The saturation field of the spin-(3/2, 1) Heisenberg sawtooth chain with biquadratic exchange

Each cell n ∈ ℤ has spins aₙ and bₙ of lengths 3/2 and 1 (ħ = 1), and

H = H₀ − h Sᶻ_total, with H₀ = Σₙ [aₙ·bₙ + bₙ·aₙ₊₁ + 2 aₙ·aₙ₊₁ − 0.5 [(aₙ·bₙ)² + (bₙ·aₙ₊₁)²] − (aₙ·aₙ₊₁)²].

Bracket h_sat, the least h at which the polarized state is a ground state.

Bounds, and their ratios to the one-magnon threshold h₁, are rounded outwards (lower ones down, upper ones up). Those ratios and the excesses come from the printed numbers.

The polarized state has ⟨H₀⟩ = 2 × 3/2 + 2 × 9/4 − 2 × 0.5 × 9/4 − 81/16 = 0.1875 per cell. A magnon (one spin lowered by a step) of momentum k costs an eigenvalue of h + T, where the Hermitian matrix T has

T_aa = −3 + 1.5 cos k, T_bb = −2.25, T_ab = 0.375√6 (1 + e^(−ik)).

With u = cos k, det(h + T) = h² + 1.5uh − 5.25h − 5.0625u + 5.0625. This is h(h − 3.75) at k = 0 and (h − 4.5)(h − 2.25) at k = π. Over all k, the largest root in h occurs at k = π. Below it a magnon lowers the energy, so h_sat ≥ h₁ = 4.5, where det(h + T) = 1.6875(u + 1).

N magnons that change H₀ by E prove h_sat ≥ −E/N. A site named twice is lowered twice. On Bloch sums of the magnon pairs a₁a₁, a₁b₁, a₁a₂ and b₁b₁ with momentum 0, H₀ changes by [[−19, 1.25√2, 5√3, −√3], [1.25√2, −5.5, 0.375√6, 0.875√6], [5√3, 0.375√6, −9.5, 0], [−√3, 0.875√6, 0, −7.5]], with lowest level at most −24.3444, so h_sat ≥ 12.1722, above h₁. Each row below limits the span from the first magnon to the last, in sites ordered a₁, b₁, a₂, …, which cramps the larger N.

N | greatest span | states | momentum | mean span | h_sat ≥ | above h₁?
2 | 48 | 98 | 0 | 0.5 | 12.2389 | yes
3 | 24 | 649 | π | 1.0 | 13.8898 | yes
4 | 12 | 884 | 0 | 4.9 | 12.3244 | yes
5 | 8 | 856 | π | 5.6 | 12.9026 | yes
6 | 6 | 605 | 0 | 5.0 | 12.5841 | yes

The three magnons favour a₁a₁a₁ (56%), a₁a₁a₂ (19%) and a₁a₂a₂ (19%), with the rest spread over other configurations.

From above, H is the sum of the translates of

K = a₁·b₁ + b₁·a₂ + 2 a₁·a₂ − (1/2) [(a₁·b₁)² + (b₁·a₂)²] − (a₁·a₂)² − h[(1/2) (aᶻ₁ + aᶻ₂) + bᶻ₁],

whose polarized state lies below all its states with 1, 2, 3 and 4 magnons beyond h ≈ 4.500, 14.379, 16.229 and 9.766 respectively (no larger number needs more than the highest of these), so h_sat ≤ 16.229. Longer runs of sites, and added terms that cancel between translates, give these upper bounds:

best cluster tried of each length | equal shares | best terms added | excess over 13.8898 | time
a₁b₁a₂ | 16.229 | 16.229 | 17% | 0.08 s
a₁…b₂ | 16.522 | 16.217 | 17% | 0.2 s
a₁…a₃ | 18.701 | 14.715 | 5.9% | 0.6 s
a₁…b₃ | 18.269 | 14.711 | 5.9% | 7 s

So 13.8898 ≤ h_sat ≤ 14.711, which is 3.0 to 3.3 times h₁. The lower bound comes from the row with N = 3 and greatest span 24, and the upper from the row a₁…b₃, by separate certificates that are not printed.

With coupling g on (aₙ·aₙ₊₁)², and 2, 3 and 4 magnons kept within spans of only 32, 16 and 10 sites, which can understate or hide their binding:

g | h₁ | reached at | from 2 to 4 magnons | best upper bound on a₁…a₃
−0.25 | 11.25 | k = π | 11.7967 (N = 2) | 12.1987
−0.5 | 9 | k = π | 12.1939 (N = 3) | 12.8439
−1.5 | 3.75 | k = 0 | 15.7329 (N = 3) | 16.6397
−2 | 3.75 | k = 0 | 17.6143 (N = 3) | 18.5895
−3 | 3.75 | k = 0 | 21.4186 (N = 3) | 22.5236